Raising a lower bound one Pauli string at a time: one Se–O σ bond and two lone pairs of the molecule O=[SeH2]

The molecule H₂OSe (SMILES O=[SeH2]). Bond lengths in Å: O–Se 1.59. We keep 6 electrons in 4 delocalized RHF/def2-SVP orbitals, named by their main parts, and freeze the other 38. Filled in the mean field: 1 = σ(O–Se) + s(O), 2 = σ(O–Se) − s(O), 3 = p(O). Empty: 4 = σ*(O–Se).

With 3 up and 3 down electrons there are 16 determinants, which fit in 4 qubits. Qubits 1 and 2 say which orbital has no up electron, as 00, 10, 01 or 11 for orbitals 1 to 4, and qubits 3 and 4 say which has no down electron. In Pauli strings, with rounded coefficients in millihartree and without its constant or any very small terms, H is defined as the average of this sum and its image under the exchange of qubits 1 ↔ 3 and 2 ↔ 4:
44 X1 + 517 Z1 + 48 X2 + 700 Z2 − 21 X1X2 + 51 X1Z2 + 15 Y1Y2 − 53 Z1X2 + 84 Z1Z2 + 36 X1X3 + 3 X1Z3 + 22 Z1Z3 + 14 X1X4 + 9 X1Z4 + 15 Z1X4 − 4 Z1Z4 + 54 X2X4 + 14 X2Z4 + 11 Z2Z4 + 10 X1X2X3 − 30 X1X2Z3 + 48 X1Z2X3 + 6 X1Z2Z3 − 11 Y1Y2X3 + 30 Y1Y2Z3 − 43 Z1X2X3 − 14 Z1X2Z3 − 41 Z1Z2X3 − 9 Z1Z2Z3 − 10 X1X2X4 + 47 X1Z2X4 + 11 X1Z2Z4 + 42 Y1Y2X4 + 18 Z1X2X4 − 16 Z1X2Z4 − 19 Z1Z2X4 − 8 Z1Z2Z4 + 35 X1X2X3X4 + 4 X1X2X3Z4 − 28 Y1Y2X3X4 + 42 X1X2Z3X4 − 11 X1X2Z3Z4 + 38 X1Z2X3Z4 − 9 Y1Y2X3Z4 − 18 X1Z2Z3X4 − 43 X1Z2Z3Z4 + 35 Y1Y2Y3Y4 − 5 Y1Y2Z3X4 + 12 Y1Y2Z3Z4 + 55 Z1X2Z3X4 + 21 Z1X2Z3Z4 + 19 Z1Z2Z3Z4

E₀ is the lowest eigenvalue of this H. Its energy is linear in the moments, the expectation values of Pauli strings. As H is real, we can take the state to be real, so that strings with an odd number of Y's have moment zero. We also average the state over the exchange, so that a string and its image have the same moment. Minimizing ⟨H⟩ over all values of the moments that meet a chosen set of necessary conditions is a semidefinite program, and gives a lower bound (the moment or sum-of-squares hierarchy, or bootstrap).

The conditions that we impose are:
- Box bounds: every moment is within ±1.
- The square O†O has ⟨O†O⟩ ≥ 0 for every real combination O of the operators in a chosen basis, so that their moment matrix ⟨A†B⟩ is positive semidefinite. The basis can hold 1 and any string, times i if it has an odd number of Y's. Products follow from X² = Y² = Z² = 1, XY = iZ, YZ = iX and ZX = iY. A moment enters the program when it first appears in H or in a condition, so a larger basis can bring new unknowns. So we test a candidate on the known part of its matrix, leaving out the operators whose products with it are new moments.

This H is small enough to diagonalize, so we do that first. To make a trial state, we take the main kets of the exact lowest state, and optimize and round their amplitudes. This trial state, which we don't normalize, gives an upper bound. Its kets give the qubits in order, with Z = 1 on 0 and Z = −1 on 1.
ψ = 500|1111⟩ − 37|1010⟩ − 18|0000⟩ + 15|1000⟩ + 15|0010⟩ − 12|0101⟩ + 2|0110⟩ + 2|1110⟩ + 2|1001⟩ + 2|1011⟩ − |0100⟩ − |0001⟩
Its energy is U ≈ −1082.006, and its correlation energy, counted from its first ket, is 14.0. By the gap we mean U minus the lower bound, and by a gain or loss a rise or fall of the lower bound. We also use E₀ to judge our progress and decide when to stop.

We start with these operators in the basis:
Basis: 1, X1, Z1, X2, Z2, X3, Z3, X4, Z4
The bound is then −2047.

At each step we look for single operators or small groups that would rule out the current minimizer, and shortlist them, mainly by cheap estimates that use ψ. We try each candidate by solving again, and keep the one that raises the bound most per operator. Those that we show or work through are picked afterwards: the winner, and a sample that favours large gains and violations. Choices are made before rounding, and ties or very near ties are broken arbitrarily. Gains, losses and computed bounds follow from the rounded gaps, so a very small gain or loss shows as zero. Moments, matrix entries, weights and other diagnostics are each rounded from unrounded values, so they can disagree in the last digits, or show as zero when small. Numbers are computed in floating point unless they are called proved. Proved bounds are rounded outwards, and the windows between them come from the printed numbers, as do percentages. By the minimizer we mean the optimal moments, taken near their analytic centre if they aren't unique.

In tables, O combines the new operators, and perhaps some already in the basis, so that its square has a negative average at the minimizer.

Steps 1 to 4, showing only what we keep:
step | gap | add | O | ⟨O†O⟩ | in ψ | gain
1 | 965 | X1Z2 | X1 + X4 + X1Z2 | −3.0 | 1.0 | 167
2 | 798 | Z1X2X4 | Z3 + Z1X2X4 + 1 | −3.0 | 1.0 | 163
3 | 635 | Z3Z4 | Z3Z4 − 0.9 X1 − 0.8 X1Z2 − 0.5 X2 | −3.2 | 1.3 | 148
4 | 487 | Z2Z3X4 | X1 + X1Z2 − Z2Z3X4 | −3.0 | 1.0 | 109

The dual solution is a certificate: it writes ⟨H⟩ as the bound plus nonnegative terms, such as weighted squares. A term's slack is its value in ψ, so the slacks add up to the gap and show where the bound, or ψ, falls short. In a tight certificate, an operator's square can therefore have a large weight only if the operator nearly annihilates ψ. A certificate's split into squares isn't unique, so squares that we quote in different places can come from different splits.

Step 5. The gap is 378. We try 51 candidates, and show 10.
Terms with most slack, taking at most one from each block: 19(1 + ⟨Z1Z2Z3Z4⟩) has 38; 38(1 + ⟨X1Z2X3Z4⟩) has 36; the square of Z3 + 0.85 X1Z2 + 0.72 Z3Z4 + 0.71 X3 + … with weight 43 has 35.
(a) The minimizer has ⟨Y1Y2⟩ = −1 (0.00 in ψ; coefficient 15 in ⟨H⟩, counting every term with this moment), ⟨Z1Z2Z3Z4⟩ = −1 (1.00 in ψ), ⟨X1X2Z3Z4⟩ = 1 (0.00 in ψ; coefficient −11 in ⟨H⟩), ⟨X1X2X3X4⟩ = −1 and ⟨Y1Y2Y3Y4⟩ = −1. For O = Z1 + Z1Y3Y4 + Z2Z3Z4 − iX1Y2Y3Y4,
⟨O†O⟩ = 4 + 4⟨Y1Y2⟩ + 2⟨Z1Z2Z3Z4⟩ + 2⟨Y1Y2Y3Y4⟩ − 2⟨X1X2Z3Z4⟩ + 2⟨X1X2X3X4⟩ = 4.00 − 4.00 − 2.00 − 2.00 − 2.00 − 2.00 = −8.00, against 5.7 in ψ.
Adding Z1Y3Y4, Z2Z3Z4 and iX1Y2Y3Y4 would bring in 6 new moments, and constrain ⟨Z1Z2Z3Z4⟩, ⟨Y1Y2Y3Y4⟩, ⟨X1X2X3X4⟩, ⟨Y1Y2Z3⟩ and 8 more, whose box-bound terms have slack 38 + 33 + 33 + 30 + 112 = 246. They gain 233, and separately they gain 87, 42 and 61.
(b) The minimizer has ⟨X1X2X3⟩ = −1 (0.00 in ψ; coefficient 10 in ⟨H⟩), ⟨X1X2X4⟩ = 1 (0.06 in ψ; coefficient −10 in ⟨H⟩) and ⟨X1X4⟩ = 0.32. For O = X1X2X3X4 − 0.8 X1 + 0.8 X4,
⟨O†O⟩ = 2.28 − 1.6⟨X1X2X4⟩ + 1.6⟨X1X2X3⟩ − 1.28⟨X1X4⟩ = 2.28 − 1.60 − 1.60 − 0.41 = −1.33, against 2.2 in ψ.
Adding X1X2X3X4 would bring in the new moment ⟨X1Y2Y3⟩, and constrain ⟨X1X2X3X4⟩, ⟨Y1Y2X3X4⟩, ⟨X1X2X3⟩ and ⟨X1X2X4⟩, whose box-bound terms have slack 33 + 26 + 10 + 9 = 78. It gains 78.
Gains from other candidates: X1X2 → 57; Z1X2 → 27; Z1Z2, X3X4 and Y1Y2X3X4 → 235; X1Y3Y4 → 90; iY1Y3Y4 → 36; Z1Y3Y4 → 87; Z2Y3Y4 → 41; iY1Y2X3Y4 → 87.
We keep X1Y3Y4.

Step 6. The gap is 288.4. We try 50 candidates, and show 14.
(a) The minimizer has ⟨X1X2Z3⟩ = 1 (0.00 in ψ; coefficient −30 in ⟨H⟩), ⟨X1X2Z3Z4⟩ = 1 (0.00 in ψ; coefficient −11 in ⟨H⟩) and ⟨Z2⟩ = −0.99. For O = Z2 − Z1X3X4 + 1,
⟨O†O⟩ = 3 − 2⟨X1X2Z3Z4⟩ + 2⟨Z2⟩ − 2⟨X1X2Z3⟩ = 3.00 − 2.00 − 1.98 − 2.00 = −2.98, against 1.0 in ψ.
Adding Z1X3X4 would constrain ⟨Y1Y2Z3⟩, ⟨X1X2Z3⟩ and ⟨X1X2Z3Z4⟩, whose box-bound terms have slack 30 + 30 + 11 = 71. It gains 80.7.
(b) The minimizer has ⟨Z1Z2Z3Z4⟩ = −1 (1.00 in ψ) and ⟨Z1Z2⟩ = 0.99. For O = Z1Z2 + Z3Z4 − 1,
⟨O†O⟩ = 3 + 2⟨Z1Z2Z3Z4⟩ − 4⟨Z1Z2⟩ = 3.00 − 2.00 − 3.96 = −2.96, against 1.0 in ψ.
Adding Z1Z2 would constrain ⟨Z1Z2Z3Z4⟩ and ⟨Z1X2Z3⟩, whose box-bound terms have slack 38 + 14 = 52. It gains 47.0.
Gains from other candidates: iZ1Y4 → 52.0; iY2Z3 → 30.8; X1X2X4 → 43.5; iZ1Y3X4 → 66.7; Z1Y3Y4 → 75.6; X2X3X4 → 72.2; Z2Z3Z4 → 42.6; X1X2Z3Z4 → 44.7; iY1Z2Z3Z4 → 53.4; Z1X2Z3X4 → 37.9; iZ1Z2Z3Y4 → 49.8; Z1Z2Z3Z4 → 38.7.
We keep Z1X3X4. The new certificate has Z1X3X4 in the square of Z3Z4 + 0.98 Z4 − 0.57 Z1X3X4 + 1 + …, with weight 26, and its cross terms with Z1X3X4 supply all of the coefficient −30 of ⟨X1X2Z3⟩ in ⟨H⟩.

Step 7. The gap is 207.7. We try 50 candidates, and show 7.
(a) The minimizer has ⟨X1X2X4⟩ = 1 (0.06 in ψ; coefficient −10 in ⟨H⟩), ⟨X1X2X3X4⟩ = −1 (−0.07 in ψ; coefficient 35 in ⟨H⟩), ⟨X1⟩ = −0.03, ⟨Z2⟩ = −0.98 and ⟨X1Z4⟩ = 0.04. For O = X2X3X4 + 0.6 X1 − 0.6 Z4 − 1,
⟨O†O⟩ = 2.72 + 1.2⟨X1X2X3X4⟩ − 2⟨X1X2X4⟩ − 0.72⟨X1Z4⟩ − 1.2⟨X1⟩ + 1.2⟨Z2⟩ = 2.72 − 1.20 − 2.00 − 0.03 + 0.04 − 1.18 = −1.65, against 1.4 in ψ.
Adding X2X3X4 would bring in the new moment ⟨Y1Y4⟩, and constrain ⟨X1X2X3X4⟩ and ⟨X1X2X4⟩, whose box-bound terms have slack 33 + 9 = 42. It gains 52.2.
(b) The minimizer has ⟨Z1Z2Z3Z4⟩ = −1 (1.00 in ψ) and ⟨Z1Z2⟩ = 0.97. For O = Z1 − Z2 + Z2Z3Z4,
⟨O†O⟩ = 3 − 4⟨Z1Z2⟩ + 2⟨Z1Z2Z3Z4⟩ = 3.00 − 3.88 − 2.00 = −2.88, against 1.0 in ψ.
Adding Z2Z3Z4 would bring in the new moment ⟨Z1Y2Z3Y4⟩, and constrain ⟨Z1Z2Z3Z4⟩, ⟨Y1Y2Z3Z4⟩ and ⟨X1X2X3Z4⟩, whose box-bound terms have slack 38 + 12 + 4 = 54. It gains 53.4.
Gains from other candidates: Z1Z2 → 47.4; Z1Z3 → 13.2; iZ1Y4 → 51.6; iY1X2X3X4 → 45.2; iZ1Z2Y3X4 → 13.4.
We keep Z2Z3Z4. To see why Z2Z3Z4 and Z3Z4 go together, note that Z2Z3Z4|1111⟩ = −Z3Z4|1111⟩. So this ket of ψ is annihilated by Z2Z3Z4 + Z3Z4. Its square averages to 0.034 in ψ, against 1.0 for Z2Z3Z4 alone. The new certificate has Z2Z3Z4 in the square of Z2Z3Z4 + 0.94 Z3Z4 − 0.43 Z2 + 0.35 Z4 + …, with weight 50.

Step 8. The gap is 154.3. We try 50 candidates, and show 9.
Terms with most slack: 35(1 + ⟨Y1Y2Y3Y4⟩) has 33; 35(1 + ⟨X1X2X3X4⟩) has 33.
The off-diagonal moments that lower the minimizer's energy most, relative to ψ, are ⟨Y1Y2Y3Y4⟩ = −1 (−0.07 in ψ; coefficient 35 in ⟨H⟩), ⟨X1X2X3X4⟩ = −1 (−0.07 in ψ; coefficient 35 in ⟨H⟩) and ⟨X1Z2X3⟩ = −0.49 (0.05 in ψ; coefficient 48 in ⟨H⟩).
add | O | ⟨O†O⟩ | in ψ | gain
Z1Z2, iY2Z3 | Z1Z2 − 0.6 iY2Z3 − 0.6 Z2Z3X4 − 0.6 | −1.6 | 0.78 | 18.2
Z3X4 | Z3X4 − 0.6 Z1 + 0.6 X4 − 0.6 Z1X2X4 | −1.6 | 0.77 | 18.3
X2X3X4 | X2X3X4 + 0.7 X1 − 0.6 Z2Z3Z4 − 1 | −1.8 | 1.5 | 52.7
X2Y3Y4 | Z3Z4 + 0.7 Z4 + 0.7 X2Y3Y4 | −0.81 | 0.51 | 21.6
iX1Y2Y3Y4 | Z1 − 0.7 iX1Y2Y3Y4 + 0.7 | −0.81 | 0.49 | 62.9
iY1X2X3X4 | Z1 + 0.7 iY1X2X3X4 + 0.7 | −0.81 | 0.49 | 76.3
iY1Z2Z3Z4 | iY1Z2Z3Z4 + 0.6 X1 − 0.6 X1Z2 + 0.5 X1Y3Y4 | −0.10 | 0.30 | 1.4
Z1X2Z3X4 | Z1X2Z3X4 − 0.6 X2 − 0.6 X4 − 0.6 X1Z2 | −1.7 | 1.9 | 28.4
Z1Z2Z3X4 | Z2 − Z1Z2Z3X4 − 0.6 Z1 − 0.6 Z2Z3X4 | −1.8 | 0.34 | 16.2
We keep iY1X2X3X4.

Step 9. The gap is 78.0. We try 50 candidates, and show 7.
Terms with most slack: the square of X4 − 0.94 X1 − 0.93 Z2Z3X4 − 0.64 X1Y3Y4 + … with weight 26 has 19; 14(1 − ⟨Z1X2Z3⟩) has 14; 10(1 − ⟨X1X2X4⟩) has 9.
(a) The minimizer has ⟨Z1X2Z3⟩ = 1 (0.01 in ψ; coefficient −14 in ⟨H⟩) and ⟨Z2⟩ = −0.94. For O = iZ1Y2X4 − 0.7 Z1X2X4 − 0.7 Z2Z3X4,
⟨O†O⟩ = 1.98 + 1.4⟨Z2⟩ − 1.4⟨Z1X2Z3⟩ = 1.98 − 1.32 − 1.40 = −0.74, against 0.59 in ψ.
Adding iZ1Y2X4 would bring in the new moment ⟨Z1Y2Y4⟩. It gains 28.4.
(b) The minimizer has ⟨X2X4⟩ = −0.32. For O = Z3X4 − 0.8 Z1 − 0.8 Z1X2X4,
⟨O†O⟩ = 2.28 − 3.2⟨Z1X2Z3⟩ + 1.28⟨X2X4⟩ = 2.28 − 3.20 − 0.41 = −1.33, against 2.1 in ψ.
Adding Z3X4 would bring in the new moment ⟨Y1X2Y3⟩. It gains 18.8.
Gains from other candidates: iY1Z2 and iZ1Y2X4 → 44.9; iZ1Y4 → 16.0; X2Z3 → 20.1; iZ1Z3Y4 → 15.5; Z1X2Z3X4 → 21.5.
We keep iZ1Y2X4. Note that iZ1Y2X4|1111⟩ = Z1X2X4|1111⟩. So this ket of ψ is annihilated by iZ1Y2X4 − Z1X2X4. Its square averages to 0.034 in ψ, against 1.0 for iZ1Y2X4 alone. The new certificate has iZ1Y2X4 in the square of iZ1Y2X4 − 0.93 Z1X2X4 − 0.46 Z3Z4 − 0.75 + …, with weight 87.

Step 10. The gap is 49.6. We try 51 candidates, and show 6.
Terms with most slack: the square of Z2Z3X4 − 0.9 X4 + 0.73 iZ1Y2X4 − 0.71 + … with weight 25 has 16; 10(1 − ⟨X1X2X4⟩) has 9.
Off the diagonal, the energy is lowered most by ⟨X1Z2X3⟩ = −0.29 (0.05 in ψ; coefficient 48 in ⟨H⟩), ⟨Y1Y2⟩ = −0.64 (0.00 in ψ; coefficient 15 in ⟨H⟩) and ⟨X1X2X4⟩ = 1 (0.06 in ψ; coefficient −10 in ⟨H⟩).
add | O | ⟨O†O⟩ | in ψ | gain
iY1 | iY1 − 0.6 X1 − 0.5 Z1X2X4 − 0.5 iY1X2X3X4 | −1.1 | 0.57 | 16.7
X3X4 | X3X4 − 0.6 X2 + 0.6 Z1X3X4 − 0.4 Z3Z4 | −0.95 | 0.66 | 16.4
Z3X4 | Z3X4 + Z2Z3X4 + 0.6 X1Y3Y4 − 0.3 X1Z2 | −0.30 | 0.50 | 5.0
X2Y3Y4 | Z3Z4 + 0.7 Z4 + 0.7 X2Y3Y4 | −0.78 | 0.51 | 18.6
X1X2X3X4 | X1X2X3X4 − 0.6 iY1X2X3X4 − 0.5 X1 − 0.5 X3 | −1.1 | 0.57 | 17.8
X1X2Z3X4 | Z3 + 0.7 Z3Z4 − 0.7 X1X2Z3X4 | −0.76 | 0.52 | 10.8
We keep X2Y3Y4.

If a square averages to −v at the minimizer, forcing it up to zero should raise the bound by about kv²/2, where k is its stiffness. A new operator often gains more than that, since it allows other squares too. One extra solve gives the stiffness of every square: 1/k = gᵀ(∇²Φ)⁻¹g, where g is the gradient of that average with respect to the independent moments, and Φ = −μ Σ log det is the interior-point solver's barrier, summed over the blocks and scalar inequalities, at the central path's point with μ = gap/200. These estimates can be a poor guide, so we leave them out at steps where box bounds account for much of the gap.

Step 11. The gap is 31.0. We try 50 candidates, and show 8.
Terms with most slack: the square of Z2Z3X4 − 0.86 X4 + 0.85 Z1 + 0.53 Z2Z3Z4 + … with weight 32 has 11.
(a) The minimizer has ⟨X1Z2X3⟩ = −0.44 (0.05 in ψ; coefficient 48 in ⟨H⟩), ⟨X1Z2X3Z4⟩ = −0.27 (−0.04 in ψ; coefficient 38 in ⟨H⟩) and ⟨Z2⟩ = −0.96. For O = X1 + X1Z2 + 0.6 X3Z4,
⟨O†O⟩ = 2.36 + 2⟨Z2⟩ + 1.2⟨X1Z2X3⟩ + 1.2⟨X1Z2X3Z4⟩ = 2.36 − 1.92 − 0.53 − 0.32 = −0.41, against 0.41 in ψ.
Adding X3Z4 would bring in the new moments ⟨Y1X2Y4⟩ and ⟨X1Y2Z3Y4⟩, and give the enlarged matrix the lowest eigenvalue −0.43, whose eigenvector's square has stiffness 110, which suggests a gain of 10. It gains 10.8.
(b) The minimizer has ⟨X1X3⟩ = 0.35. For O = iZ1Y2X4 − Y1X2X3Y4 − 0.8 Z1X2X4 − 0.8 iY1X2X3X4,
⟨O†O⟩ = 3.28 + 2⟨X1Z2X3Z4⟩ + 3.2⟨Z2⟩ + 3.2⟨X1Z2X3⟩ + 1.28⟨X1X3⟩ = 3.28 − 0.54 − 3.07 − 1.41 + 0.45 = −1.29, against 0.18 in ψ.
Adding Y1X2X3Y4 would bring in 4 new moments, and give eigenvalue −0.44 and stiffness 110, so we expect 11. It gains 13.1.
Gains from other candidates: X1X3Z4 and iX1Y3Z4 → 10.5; X1X2X3X4 → 12.3; Y1X2Y3X4 → 11.0; Y1Y2X3X4 → 9.0; Z1X2X3X4 → 2.2; Z1X2Y3Y4 → 7.5.
We keep Y1X2X3Y4. Note that Y1X2X3Y4|1111⟩ = −iY1X2X3X4|1111⟩. So this ket of ψ is annihilated by Y1X2X3Y4 + iY1X2X3X4. Its square averages to 0.034 in ψ, against 1.0 for Y1X2X3Y4 alone. The new certificate has Y1X2X3Y4 in the square of iY1X2X3X4 + 0.97 Y1X2X3Y4 − 0.75 Z3 + 0.36 Z1X2X4 + …, with weight 28, and its cross terms with Y1X2X3Y4 supply 19 of the coefficient 48 of ⟨X1Z2X3⟩ in ⟨H⟩.

Step 12. The gap is 17.94. We try 51 candidates, and show 11.
Terms with most slack: the square of Z2Z3X4 − 0.99 X4 − 0.83 Z3 − 0.95 + … with weight 40 has 8.8.
(a) The minimizer has ⟨Y1Y2⟩ = −0.52 (0.00 in ψ; coefficient 15 in ⟨H⟩), ⟨Z1⟩ = −0.98 and ⟨Y1Y2Z3⟩ = −0.04. For O = X2Y3Y4 + 0.9 Z1X2Y3Y4 + 0.5 X2,
⟨O†O⟩ = 2.06 + 1.8⟨Z1⟩ + ⟨Y1Y2⟩ + 0.9⟨Y1Y2Z3⟩ = 2.06 − 1.76 − 0.52 − 0.04 = −0.26, against 0.27 in ψ.
Adding Z1X2Y3Y4 would give eigenvalue −0.20 and stiffness 180, so we expect 3.6. It gains 6.83.
(b) For O = X1 − 0.9 iY1 + 0.5 X1Y3Y4,
⟨O†O⟩ = 2.06 + 1.8⟨Z1⟩ + ⟨Y1Y2⟩ + 0.9⟨Y1Y2Z3⟩ = 2.06 − 1.76 − 0.52 − 0.04 = −0.26, against 0.27 in ψ.
Adding iY1 would give eigenvalue −0.23 and stiffness 100, so we expect 2.6. It gains 8.22.
Gains from other candidates: X1Z3 → 6.68; Z1X4 → 2.67; iY2Z4 → 4.83; X3X4 → 7.46; iY3X4 → 4.29; iY1Y3Y4 → 6.32; Z2X3X4 → 4.35; iZ2X3Y4 → 6.92; Z1X2Z3Z4 → 4.84.
We keep iY1. Note that iY1|1111⟩ = X1|1111⟩. So this ket of ψ is annihilated by iY1 − X1. Its square averages to 0.011 in ψ, against 1.0 for iY1 alone. The new certificate has iY1 in the square of X1 − 0.94 iY1 − 0.59 Z2 − 0.49 + …, with weight 49.

Step 13. The gap is 9.72. We try 50 candidates, and show 8.
Terms with most slack: the square of Z3 + 0.93 Z2 + 0.84 iY1 + 1.95 + … with weight 29 has 3.4.
Off the diagonal, the energy is lowered most by ⟨X1Z2X3Z4⟩ = −0.18 (−0.04 in ψ; coefficient 38 in ⟨H⟩), ⟨X1Z2X4⟩ = −0.09 (−0.01 in ψ; coefficient 47 in ⟨H⟩), ⟨X1X3⟩ = −0.12 (−0.04 in ψ; coefficient 36 in ⟨H⟩) and ⟨Y1Y2⟩ = −0.17 (0.00 in ψ; coefficient 15 in ⟨H⟩).
add | lowest eigenvector of the enlarged matrix | eigenvalue −v | eigenvector's square in ψ | k | kv²/2 | gain
iZ1Y2 | 0.5 iZ1Y2 + 0.5 X2 + 0.5 X1 + 0.2 X1Z2 + … | −0.13 | 0.013 | 230 | 1.9 | 3.34
X2Z3 | 0.5 X2Z3 + 0.5 X2 + 0.3 Z3 + 0.3 + … | −0.16 | 0.012 | 290 | 3.7 | 4.28
X3X4 | 0.5 X3X4 + 0.5 Z1X3X4 − 0.5 Z3Z4 − 0.3 Z2Z3Z4 + … | −0.11 | 0.009 | 640 | 3.9 | 4.44
iX1X3Y4 | 0.5 X1Y3Y4 + 0.5 iX1X3Y4 + 0.3 X1 + 0.3 Z4 + … | −0.11 | 0.007 | 800 | 4.8 | 4.73
iY1Y3Y4 | 0.5 X1Y3Y4 − 0.5 iY1Y3Y4 + 0.4 X1 − 0.3 Z3 + … | −0.15 | 0.007 | 400 | 4.5 | 4.77
iZ2X3Y4 | 0.5 Z1X3X4 − 0.5 iZ2X3Y4 − 0.3 Z2Z3Z4 − 0.5 + … | −0.076 | 0.013 | 580 | 1.7 | 2.91
Z1X2Z3Z4 | 0.5 X2 + 0.5 Z1X2Z3Z4 + 0.4 Z3 + 0.4 + … | −0.14 | 0.021 | 200 | 2.0 | 3.18
iZ1Z2Z3Y4 | 0.5 iZ1Z2Z3Y4 + 0.4 Z2Z3X4 − 0.3 Z3 − 0.3 Z2 + … | −0.12 | 0.012 | 490 | 3.5 | 4.61
We keep iY1Y3Y4. Note that iY1Y3Y4|1111⟩ = X1Y3Y4|1111⟩. So this ket of ψ is annihilated by iY1Y3Y4 − X1Y3Y4. Its square averages to 0.011 in ψ, against 1.0 for iY1Y3Y4 alone. The new certificate has iY1Y3Y4 in the square of X1Y3Y4 − 0.98 iY1Y3Y4 − 0.82 Z3Z4 + 0.41 Y1X2X3Y4 + …, with weight 17, and its cross terms with iY1Y3Y4 supply 14 of the coefficient 15 of ⟨Z1X4⟩ in ⟨H⟩.

Step 14. The gap is 4.95. We try 51 candidates, and show 6.
Off the diagonal, the energy is lowered most by ⟨X1Z2X3Z4⟩ = −0.12 (−0.04 in ψ; coefficient 38 in ⟨H⟩), ⟨X1X3⟩ = −0.10 (−0.04 in ψ; coefficient 36 in ⟨H⟩), ⟨X1X2Z3⟩ = 0.04 (0.00 in ψ; coefficient −30 in ⟨H⟩) and ⟨X1X2Z3X4⟩ = −0.091 (−0.061 in ψ; coefficient 42 in ⟨H⟩).
add | eigenvector | −v | in ψ | k | kv²/2 | gain
iX1Z2Y3 | 0.5 Z1 + 0.4 iY1X2X3X4 − 0.2 iX1Z2Y3 + 0.4 + … | −0.029 | 0.0061 | 1600 | 0.67 | 1.93
Y1Z2Y3 | 0.4 Z1 + 0.4 iY1X2X3X4 + 0.1 Y1Z2Y3 + 0.6 + … | −0.021 | 0.0048 | 3900 | 0.86 | 1.49
Y1X2Y4 | 0.6 Z2Z3Z4 + 0.4 Z3Z4 + 0.4 X1Z2 − 0.1 Y1X2Y4 + … | −0.015 | 0.0045 | 4900 | 0.55 | 0.73
iX1Y3Z4 | 0.5 Z1 + 0.4 iY1X2X3X4 + 0.4 Y1X2X3Y4 − 0.2 iX1Y3Z4 + … | −0.035 | 0.0089 | 1600 | 1.0 | 2.22
Z1Y3Y4 | 0.5 Z1Y3Y4 + 0.5 Z1X3X4 + 0.4 Z3Z4 − 0.4 + … | −0.092 | 0.011 | 89 | 0.38 | 0.76
Z1Z2Y3Y4 | 0.5 Z1X3X4 − 0.5 Z1Z2Y3Y4 − 0.5 Z2Z3Z4 − 0.4 + … | −0.10 | 0.003 | 97 | 0.49 | 0.95
We keep iX1Y3Z4.

Step 15. The gap is 2.729. We try 51 candidates, and show 10.
Terms with most slack: the square of Z2 + 0.89 Z3 + 0.57 Z1 + 2.56 + … with weight 38 has 1.4.
The minimizer has ⟨Y1Y2Z3Z4⟩ = −0.08 (0.00 in ψ; coefficient 12 in ⟨H⟩), ⟨X1X2Z3⟩ = 0.034 (0.000 in ψ; coefficient −30 in ⟨H⟩), ⟨Z1⟩ = −0.99 and ⟨Z2Z4⟩ = 0.99. For O = Z3 − Z2Z3Z4 + 0.9 Z1X3X4 − 0.9 iZ1Y3X4,
⟨O†O⟩ = 3.62 − 2⟨Z2Z4⟩ − 1.8⟨X1X2Z3⟩ + 1.8⟨Y1Y2Z3Z4⟩ + 1.62⟨Z1⟩ = 3.620 − 1.980 − 0.061 − 0.144 − 1.604 = −0.169, against 0.011 in ψ.
Adding iZ1Y3X4 would bring in the new moment ⟨Y1Y4⟩, and give eigenvalue −0.077 and stiffness 340, so we expect 1.0. It gains 1.786.
Gains from other candidates: X1X2 and iX1Y2Z4 → 1.737; iZ1Y2 → 0.877; iZ1Y4 → 0.730; iX3Y4 → 1.430; Z1X2Z3 → 1.481; Z1Z2X4 → 0.985; Z1Z2X3X4 → 0.920; Z1Z2Y3Y4 → 1.327; Z1Z2Z3X4 → 0.944.
We keep iZ1Y3X4.

Step 16. The gap is 0.943. We try 51 candidates, and show 7.
Terms with most slack: the square of X1Z2 + 0.94 Z3 + 0.8 X4 + 2.56 + … with weight 22 has 0.42.
add | eigenvector | −v | in ψ | k | kv²/2 | gain
iZ1Y2 | 0.5 X2 + 0.5 iZ1Y2 + 0.4 Z1X3X4 − 0.3 iZ1Y3X4 + … | −0.037 | 0.0019 | 440 | 0.30 | 0.644
Z1X4 | 0.5 Z1X4 + 0.5 Z1 − 0.3 Z2 + 0.4 + … | −0.039 | 0.0021 | 510 | 0.39 | 0.568
iZ1Y2Z3 | 0.5 X2 − 0.5 iZ1Y2Z3 + 0.4 Z1X3X4 − 0.3 iZ1Y3X4 + … | −0.035 | 0.0019 | 430 | 0.26 | 0.581
Z1Z3X4 | 0.5 Z1Z3X4 − 0.4 Z1 − 0.3 Z2Z3X4 − 0.5 + … | −0.018 | 0.0010 | 1900 | 0.31 | 0.570
iX2X3Y4 | 0.5 X2Y3Y4 + 0.5 iX2X3Y4 + 0.5 Z2Z3Z4 + 0.3 iZ1Y3X4 + … | −0.051 | 0.0024 | 250 | 0.33 | 0.581
Z1Y2Y3X4 | 0.6 Z1 − 0.5 X2Y3Y4 − 0.5 Z1Y2Y3X4 − 0.2 Z2 + … | −0.049 | 0.0010 | 160 | 0.19 | 0.433
iZ1Z2Z3Y4 | 0.5 iZ1Z2Z3Y4 + 0.3 Z2Z3X4 − 0.3 Z3Z4 + 0.5 + … | −0.024 | 0.0020 | 1000 | 0.29 | 0.437
We keep iZ1Y2. The new certificate has iZ1Y2 in the square of X4 − 0.94 Z3Z4 + 0.74 iZ1Y2 + 1.09 + …, with weight 16.

Step 17. The gap is 0.299. We try 51 candidates, and show 10.
Terms with most slack: the square of X1Z2 + 0.87 X4 − 0.8 Z2Z3X4 + 1.83 + … with weight 26 has 0.14.
add | eigenvector | −v | in ψ | k | kv²/2 | gain
iY1X2 | 0.5 Z2Z3X4 − 0.5 X4 + 0.3 Z1X2X4 + 0.06 iY1X2 + … | −0.0022 | 0.00089 | 23000 | 0.056 | 0.163
X1Z3 | 0.6 X1Z3 − 0.4 iZ1Y2X4 + 0.3 Z1X2X4 + 0.3 Y1X2X3Y4 + … | −0.0088 | 0.00072 | 550 | 0.021 | 0.091
Z2X4 | 0.5 Z2X4 + 0.5 X1 + 0.3 X1Z2 + 0.3 X4 + … | −0.0093 | 0.0041 | 160 | 0.007 | 0.068
iY1X2X3 | 0.5 X2 + 0.4 iZ1Y2 − 0.3 Z4 + 0.04 iY1X2X3 + … | −0.0010 | 0.00016 | 120000 | 0.060 | 0.055
Y1Y2Z3 | 0.4 X4 − 0.4 Z2Z3X4 + 0.3 X1Z2 − 0.06 Y1Y2Z3 + … | −0.0021 | 0.00059 | 42000 | 0.093 | 0.165
iZ1Y2Z3 | 0.5 Z2Z3Z4 − 0.4 Z3 − 0.4 Z2 + 0.3 iZ1Y2Z3 + … | −0.00077 | 0.00041 | 26000 | 0.008 | 0.028
iX1X3Y4 | 0.4 iX1X3Y4 + 0.4 X1Y3Y4 + 0.3 X4 + 0.3 X1Z2 + … | −0.0030 | 0.00033 | 14000 | 0.063 | 0.118
Y1X3Y4, iY1Z2X3X4 | 0.5 Y1X3Y4 − 0.5 iY1Z2X3X4 − 0.4 iY1 − 0.2 Z1 + … | −0.0033 | 0.00035 | 9100 | 0.050 | 0.120
iX2X3Y4 | 0.5 X2Y3Y4 + 0.5 iX2X3Y4 − 0.5 Z1 + 0.3 Z4 + … | −0.0046 | 0.00080 | 1400 | 0.015 | 0.051
X1Z2X3X4 | 0.5 X1Z2X3X4 − 0.4 iY1 − 0.4 X1Y3Y4 − 0.3 X4 + … | −0.0031 | 0.00039 | 20000 | 0.10 | 0.134
We keep Y1Y2Z3.

Steps 18 and 19, showing only what we keep:
step | gap | add | O | ⟨O†O⟩ | in ψ | gain
18 | 0.134 | Z1X4 | (no short one found with round coefficients and a sizeable violation) | – | – | 0.064
19 | 0.070 | Y1Y2Z3X4 | (no short one found with round coefficients and a sizeable violation) | – | – | 0.050

With 19 operators added, the bound is −1082.026 and the gap is 0.020. We stop here, because little is left to gain in this way.

Putting every allowed operator into the basis would leave a gap of 0.009.

To see which of the first 18 choices still matter, we take each out of the final basis in turn:
operators | gain when added | loss if removed now
X1Z2 | 167 | 61.4
Z1X2X4 | 163 | 1.477
Z3Z4 | 148 | 0.126
Z2Z3X4 | 109 | 6.10
X1Y3Y4 | 90 | 10.79
Z1X3X4 | 80.7 | 0.969
Z2Z3Z4 | 53.4 | 38.1
iY1X2X3X4 | 76.3 | 36.0
iZ1Y2X4 | 28.4 | 3.32
X2Y3Y4 | 18.6 | 1.182
Y1X2X3Y4 | 13.1 | 4.55
iY1 | 8.22 | 1.294
iY1Y3Y4 | 4.77 | 1.710
iX1Y3Z4 | 2.22 | 0.984
iZ1Y3X4 | 1.786 | 0.459
iZ1Y2 | 0.644 | 0.049
Y1Y2Z3 | 0.165 | 0.094
Z1X4 | 0.064 | 0.047

The sum-of-squares certificate for the conditions that we chose, rounded to rational numbers and verified in exact arithmetic, proves E₀ ≥ −1082.026. These are some of its main squares:
weight | operator | slack
133 | Z3Z4 + 0.71 Z4 + 0.47 Z2Z3Z4 + 0.34 Z3 + … | 0.003
96 | X1 + 0.63 X1Z2 + 0.44 iZ1Y2X4 − 0.41 Z1X2X4 + … | 0.003
54 | Z3 − 0.54 Y1X2X3Y4 − 0.47 iY1X2X3X4 + 1.09 + … | 0.003
39 | Z1X2X4 − 0.96 iZ1Y2X4 + 0.57 iY1X2X3X4 + 0.54 Y1X2X3Y4 + … | 0.001
25 | Z2 + 0.5 Z4 − 0.37 Z2Z3Z4 + 1.21 + … | 0.003
20 | X1Z2 + 0.96 iY1 + 0.54 X4 − 0.48 Z2Z3X4 + … | 0.001

With the trial state, we have proved −1082.026 ≤ E₀ ≤ −1082.005, a window of 0.021, or 0.15% of ψ's correlation energy. Our earlier diagonalization gave E₀ ≈ −1082.015, so the lower bound is off by 0.011 and the upper by 0.010.